Limits on short-range order in an alloy on the maple-leaf lattice

The infinite maple-leaf lattice consists of the integer points (x, y) with x + 3y not divisible by 7, with metric R² = x² + xy + y². A fraction θ of the sites hold solute atoms (n = 1), and the rest host atoms (n = 0). Each symmetry class of pairs has a mean P = ⟨nᵢnⱼ⟩ and a Warren–Cowley parameter α = (P − θ²)/(θ − θ²).

class | R² | example | pairs per site
1 | 1 | (1,0) to (2,0) | 1
1′ | 1 | (1,0) to (0,1) | 1
1″ | 1 | (0,1) to (1,1) | 1/2
2′ | 3 | (2,0) to (0,1) | 1

Bound α₂′ from both sides, over all arrangements with (θ, α₁, α₁′, α₁″) = (1/2, −0.1, 0.05, −0.8), (1/6, 0.35, 0.3, 0.2), (2/5, 0.1, 0.75, −0.05), (1/3, −0.3, −0.05, 0.15) or (1/3, −0.4, −0.15, −0.35).

An inequality that holds in every state of a small cluster can be averaged over all the cluster's symmetry images. That makes it a linear constraint on the moments (θ, P₁, P₁′, P₁″, P₂′) in any configuration, periodic or not. Below, a, b, c, … are the values on a cluster's sites, in order, and brackets give the classes of their pairs. Coexisting domains of periodic structures attain any weighted mean of their moments.

For (1/2, −0.1, 0.05, −0.8), P = (1 + α)/4.
On the equilateral triangle a (1,0), b (2,0), c (1,1) [all pairs in class 1], the integer N = a+b+c has ⟨N⟩ = 3θ and ⟨N²⟩ = 3θ + 6P₁, so (N−1)(N−2) ≥ 0 gives L₁ = 1 − 3θ + 3P₁ ≥ 0.
P₁ = (3θ + L₁ − 1)/3 ≥ 1/6, so α₁ ≥ −1/3. Let I be solute atoms only where 2x − y ≡ 2, 5 mod 7 (6-site cell), with moments (1/3, 0, 0, 1/3, 0). Let II be host atoms only where 2x − y ≡ 1, 6 mod 7 (6-site cell), with moments (2/3, 1/3, 1/3, 2/3, 1/3). The mixture (1/2) I + (1/2) II attains it.
On (1,0), (2,0) [in class 1], L₂ = ⟨b(1−a)⟩ = θ − P₁ ≥ 0.
P₁ = θ − L₂ ≤ 1/2, so α₁ ≤ 1. Let III be the pure host, with moments (0, 0, 0, 0, 0). Let IV be the pure solute, with moments (1, 1, 1, 1, 1). The mixture (1/2) III + (1/2) IV attains it.

Now fix α₁ = −0.1, so that P₁ = 9/40.
Trivially P₁′ ≥ 0, so α₁′ ≥ −1. Let V be solute atoms only where 2x − y ≡ 1, 2, 5, 6, 10, 11 mod 14 (12-site cell), with moments (1/2, 1/6, 0, 1/3, 1/3). Let VI be solute atoms only where 2x − y ≡ 3, 5, 6 mod 7 (6-site cell), with moments (1/2, 1/2, 0, 0, 0). The mixture (33/40) V + (7/40) VI attains it.
On (1,0), (0,1) [in class 1′], L₃ = ⟨a(1−b)⟩ = θ − P₁′ ≥ 0.
P₁′ = θ − L₃ ≤ 1/2, so α₁′ ≤ 1. Let VII be solute atoms only where x − 4y ≡ 1, 4, 5, 16, 17, 20 mod 21 (18-site cell), with moments (1/3, 0, 1/3, 0, 0). Let VIII be solute atoms only where 2x − y ≡ 1, 2, 3, 11, 12, 13 mod 14 (12-site cell), with moments (1/2, 1/6, 1/2, 1/6, 1/6). The mixture (21/40) VII + (3/10) VIII + (7/40) IV attains it.

Now fix α₁′ = 0.05, so that P₁ = 9/40 and P₁′ = 21/80.
On the equilateral triangle a (1,0), b (0,1), c (1,1) [ac in class 1; ab in 1′; bc in 1″], (a+b+c−1)(a+b+c−2) ≥ 0 gives L₄ = 1 − 3θ + P₁ + P₁′ + P₁″ ≥ 0.
P₁″ = 3θ + L₄ − 1 − P₁ − P₁′ ≥ 1/80, so α₁″ ≥ −19/20. Let IX be solute atoms only where 2x − y ≡ 1, 4, 5 mod 7 (6-site cell), with moments (1/2, 1/6, 1/3, 0, 1/3). The mixture (3/80) V + (63/80) IX + (7/40) VI attains it.
On the sites of L₄, (a−b+c)(a−b+c−1) ≥ 0 gives L₅ = θ + P₁ − P₁′ − P₁″ ≥ 0.
P₁″ = θ + P₁ − P₁′ − L₅ ≤ 37/80, so α₁″ ≤ 17/20. The mixture (7/40) III + (3/80) I + (9/80) VII + (27/40) II attains it.

Now fix α₁″ = −0.8, so that P₁ = 9/40, P₁′ = 21/80 and P₁″ = 1/20.
On (2,0), (0,1), (1,1) [ac in 1; bc in 1″; ab in 2′], (a+b+c−1)(a+b+c−2) ≥ 0 gives L₆ = 1 − 3θ + P₁ + P₁″ + P₂′ ≥ 0.
P₂′ = 3θ + L₆ − 1 − P₁ − P₁″ ≥ 9/40, so α₂′ ≥ −1/10. Let X be solute atoms only where y ≡ 0 mod 2 (12-site cell), with moments (1/2, 1/6, 1/6, 1/6, 1/6). Let XI be solute atoms only where 2x − y ≡ 1, 3, 4, 6, 9, 12 mod 14 (12-site cell), with moments (1/2, 1/6, 1/3, 1/3, 0). The mixture (3/40) X + (51/80) IX + (9/80) XI + (7/40) VI attains it.
On the sites of L₆, (b+c−a)(b+c−a−1) ≥ 0 gives L₇ = θ − P₁ + P₁″ − P₂′ ≥ 0.
P₂′ = θ − P₁ + P₁″ − L₇ ≤ 13/40, so α₂′ ≤ 3/10. Let XII be solute atoms only where x − y ≡ 0 mod 3 (18-site cell), with moments (1/3, 0, 0, 0, 1/3). Let XIII be host atoms only where x − y ≡ 0 mod 3 (18-site cell), with moments (2/3, 1/3, 1/3, 1/3, 2/3). The mixture (3/20) XII + (51/80) IX + (11/80) VI + (3/80) XIII + (3/80) IV attains it. These bounds on α₂′ span 20% of a lone pair's range, −1 to 1.

For (1/6, 0.35, 0.3, 0.2), P = (1 + 5α)/36, so P₁ = 11/144, P₁′ = 5/72 and P₁″ = 1/18.
Trivially P₂′ ≥ 0, so α₂′ ≥ −1/5. The mixture (11/18) III + (1/16) I + (5/48) VII + (5/48) XI + (17/144) VI attains it.
P₂′ = θ − P₁ + P₁″ − L₇ ≤ 7/48, so α₂′ ≤ 17/20. The mixture (31/48) III + (11/48) XII + (1/24) IX + (1/36) VI + (1/18) IV attains it. These bounds on α₂′ span 88% of a lone pair's range, −1/5 to 1.

For (2/5, 0.1, 0.75, −0.05), P = (4 + 6α)/25, so P₁ = 23/125, P₁′ = 17/50 and P₁″ = 37/250.
On (1,0), (2,0), (0,1) [ab in 1; ac in 1′; bc in 2′], (b+c−a)(b+c−a−1) ≥ 0 gives L₈ = θ − P₁ − P₁′ + P₂′ ≥ 0.
P₂′ = P₁ + P₁′ + L₈ − θ ≥ 31/250, so α₂′ ≥ −3/20. The mixture (33/250) III + (72/125) VII + (9/125) XI + (12/125) VI + (31/250) IV attains it.
On the sites of L₈, (a+b−c)(a+b−c−1) ≥ 0 gives L₉ = θ + P₁ − P₁′ − P₂′ ≥ 0.
P₂′ = θ + P₁ − P₁′ − L₉ ≤ 61/250, so α₂′ ≤ 7/20. The mixture (51/250) III + (9/125) XII + (9/25) VII + (27/125) IX + (37/250) IV attains it. These bounds on α₂′ span 30% of a lone pair's range, −2/3 to 1.

For (1/3, −0.3, −0.05, 0.15), P = (1 + 2α)/9, so P₁ = 2/45, P₁′ = 1/10 and P₁″ = 13/90.
Trivially P₂′ ≥ 0, so α₂′ ≥ −1/2. Let XIV be solute atoms only at (0,−1), (2,−1), (0,1), (2,1), (0,3), (0,5), with periods (6,−2), (2,4) (24-site cell), with moments (1/4, 0, 0, 0, 0). The mixture (8/45) XIV + (13/30) I + (3/10) VII + (4/45) VI attains it.
On the rhombus a (1,0), b (2,0), c (0,1), d (1,1) [ab, ad, bd in 1; ac in 1′; cd in 1″; bc in 2′], N = a+b−c+d has ⟨N⟩ = 2θ and ⟨N²⟩ = 4θ + 6P₁ − 2P₁′ − 2P₁″ − 2P₂′, so N(N−1) ≥ 0 gives L₁₀ = θ + 3P₁ − P₁′ − P₁″ − P₂′ ≥ 0.
P₂′ = θ + 3P₁ − P₁′ − P₁″ − L₁₀ ≤ 2/9, so α₂′ ≤ 1/2. Let XV be solute atoms only where 2x − y ≡ 1, 6, 9, 10, 11, 12 mod 14 (12-site cell), with moments (1/2, 1/6, 1/3, 1/3, 1/3). The mixture (2/15) III + (2/5) XII + (1/6) I + (1/30) VII + (4/15) XV attains it. These bounds on α₂′ span 67% of a lone pair's range, −1/2 to 1.

For (1/3, −0.4, −0.15, −0.35), P = (1 + 2α)/9, so P₁ = 1/45, P₁′ = 7/90 and P₁″ = 1/30.
On the sites of L₁₀, N = a+b+c+d has ⟨N⟩ = 4θ and ⟨N²⟩ = 4θ + 6P₁ + 2P₁′ + 2P₁″ + 2P₂′, so (N−1)(N−2) ≥ 0 gives L₁₁ = 1 − 4θ + 3P₁ + P₁′ + P₁″ + P₂′ ≥ 0.
P₂′ = 4θ + L₁₁ − 1 − 3P₁ − P₁′ − P₁″ ≥ 7/45, so α₂′ ≥ 1/5. The mixture (4/15) XIV + (2/5) XII + (1/30) I + (1/6) VII + (2/15) X attains it.
P₂′ = θ + P₁ − P₁′ − L₉ ≤ 5/18, so α₂′ ≤ 3/4. The mixture (1/18) III + (11/15) XII + (2/15) VII + (1/15) XV + (1/90) IV attains it. These bounds on α₂′ span 37% of a lone pair's range, −1/2 to 1. They rule out α₂′ = 0.

The searches whose results were kept took 0.02 s, with candidate clusters and inequalities already listed.